Effective mass along ∇x from the ground state's density, in a face-centred cubic lattice with space group F4̄3m

In the infinite continuum, H = −∇² + (∇²√ρ)/√ρ has ground state √ρ, where

ρ = 1 − 0.4 C₁ − 0.15 C₂ + 0.4 C₃
C₁ = cos x cos y cos z
C₂ = cos 2x + cos 2y + cos 2z
C₃ = sin 2x sin 2y sin 2z

For small k along ∇x the lowest band is φ|k|². Bound φ = m/m*, which is also a mean-field condensate's superfluid fraction at this density.

Bounds are rounded outwards (lower ones down, upper ones up). Percentages come from the printed numbers.

For periodic u, the state √ρ exp(iκ(x + u)) has energy κ²J, where J = ⟨ρ|∇(x + u)|²⟩ is a mean over the cell. The best u is exact to order κ², so φ = min J. Subdividing the cell proves 0.14 ≤ ρ ≤ 1.57, so φ ≥ 0.14. By Cauchy–Schwarz, any conserved current also gives a lower bound. A uniform one gives φ ≥ 1/⟨1/ρ⟩ ≥ 0.87, and straight streamlines (Leggett) the mean of each line's harmonic mean, φ ≥ 0.92. At fixed x, ρ averages to 1 − 0.15 cos 2x, so the best u(x) gives the harmonic mean of that, φ ≤ 0.989.

Any u has a residual r = ∇·ρ∇(x + u), and correcting it would lower J by exactly ⟨r (−∇·ρ∇)⁻¹ r⟩. Replacing ρ there by its extremes puts the minimum between J − R/0.14 and J − R/1.57, where R = ⟨r (−∇²)⁻¹ r⟩. These 19 waves are needed, with −∇²f = tf:

wave | t | mean square
f₁ = sin x cos y cos z | 3 | 1/8
f₂ = sin 2x | 4 | 1/2
f₃ = cos 2x sin 2y sin 2z | 12 | 1/8
f₄ = cos x sin y sin z | 3 | 1/8
f₅ = sin 2x cos 2y + sin 2x cos 2z | 8 | 1/2
f₆ = sin 2y sin 2z | 8 | 1/4
f₇ = cos 3x sin y sin z | 11 | 1/8
f₈ = sin 3x cos y cos z | 11 | 1/8
f₉ = cos x sin 3y sin z + cos x sin y sin 3z | 11 | 1/4
f₁₀ = sin x cos 3y cos z + sin x cos y cos 3z | 11 | 1/4
f₁₁ = sin 2x cos 2y cos 2z | 12 | 1/8
f₁₂ = sin 4x | 16 | 1/2
f₁₃ = cos 3x sin 3y sin z + cos 3x sin y sin 3z | 19 | 1/4
f₁₄ = cos x sin 3y sin 3z | 19 | 1/8
f₁₅ = cos 4x sin 2y sin 2z | 24 | 1/8
f₁₆ = cos 2x sin 4y sin 2z + cos 2x sin 2y sin 4z | 24 | 1/4
f₁₇ = cos 3x sin 3y sin 3z | 27 | 1/8
f₁₈ = sin 4x cos 4y + sin 4x cos 4z | 32 | 1/2
f₁₉ = sin 4x cos 4y cos 4z | 48 | 1/8

∇x·∇C₁ = −f₁, ∇x·∇C₂ = −2 f₂ and ∇x·∇C₃ = 2 f₃. So u = 0 has r = 0.4 f₁ + 0.3 f₂ + 0.8 f₃ and R = 0.4²×(1/8)/3 + 0.3²×(1/2)/4 + 0.8²×(1/8)/12 ≈ 0.02458, giving 0.824 ≤ φ ≤ 0.985, which gains nothing from below. Next vary u in f₁, f₂ and f₃.

−∇·(C₁∇f₁) = (1/4) f₂ + (1/2) f₅ + (3/4) f₁₁
−∇·(C₂∇f₁) = (1/2) f₁ + (5/2) f₈ + (5/2) f₁₀
−∇·(C₃∇f₁) = −(3/8) f₄ − (1/8) f₇ + (1/8) f₉ − (5/8) f₁₃ + (5/8) f₁₄ − (9/8) f₁₇
−∇·(C₁∇f₂) = f₁ + 3 f₈
−∇·(C₂∇f₂) = 4 f₅ + 4 f₁₂
−∇·(C₃∇f₂) = −4 f₁₅
−∇·(C₁∇f₃) = (3/4) f₄ + (5/4) f₇ + (5/4) f₉ + (7/4) f₁₃ + (7/4) f₁₄ + (9/4) f₁₇
−∇·(C₂∇f₃) = 4 f₆ + 8 f₁₅ + 8 f₁₆
−∇·(C₃∇f₃) = f₁₂ − 2 f₁₈ + 3 f₁₉

With coefficients c₁, c₂ and c₃, J = 1 − 0.1 c₁ − 0.3 c₂ − 0.2 c₃ + 0.365625 c₁² − 0.1 c₁c₂ + 2 c₂² + 1.5 c₃². Near its minimum, u = 0.15 f₁ + 0.08 f₂ + 0.07 f₃ has J ≈ 0.97418 and
r = −0.00675 f₁ − 0.005 f₂ − 0.04 f₃ + 0.0435 f₄ + 0.078 f₅ + 0.042 f₆ + 0.0425 f₇ + 0.15225 f₈ + 0.0275 f₉ + 0.05625 f₁₀ + 0.045 f₁₁ + 0.02 f₁₂ + 0.0865 f₁₃ + 0.0115 f₁₄ + 0.212 f₁₅ + 0.084 f₁₆ + 0.1305 f₁₇ + 0.056 f₁₈ − 0.084 f₁₉.
Then R ≈ 0.00150 (its largest parts being 25% from f₅, 18% from f₈ and 16% from f₁₅), so 0.9634 ≤ φ ≤ 0.9733. The best u has the symmetry of ∇x·∇ρ, and all such waves up to a cutoff give:

symmetrized waves in u | J ≤ | φ ≥ | φ ≤ | width/(1 − φ) | time
11 with t ≤ 12 | 0.9731 | 0.9681 | 0.9727 | 16% | 0.9 ms
29 with t ≤ 27 | 0.9723 | 0.9710 | 0.9722 | 4.3% | 1 ms
66 with t ≤ 52 | 0.97207 | 0.97192 | 0.97206 | 0.50% | 6 ms
157 with t ≤ 99 | 0.972040 | 0.972025 | 0.972039 | 0.050% | 7 ms
346 with t ≤ 171 | 0.97203648 | 0.97203591 | 0.97203643 | 0.0019% | 16 ms

So 1.02876802 ≤ m*/m ≤ 1.02876858. Second order in ρ − 1 gives 1 − 0.02458, which is provably too high, by about 12% of 1 − φ.

Changing the modulation gives:

ρ | second order | certified φ
1 − 0.2 C₁ − 0.075 C₂ + 0.2 C₃ | 0.9939 | [0.9936, 0.9937]
1 + 0.2 C₁ + 0.075 C₂ − 0.2 C₃ | 0.9939 | [0.9939, 0.9940]
1 − 0.15 C₂ + 0.4 C₃ | 0.9821 | [0.9815, 0.9816]
1 − 0.4 C₁ + 0.4 C₃ | 0.9867 | [0.9862, 0.9863]
1 − 0.4 C₁ − 0.15 C₂ | 0.9821 | [0.9796, 0.9797]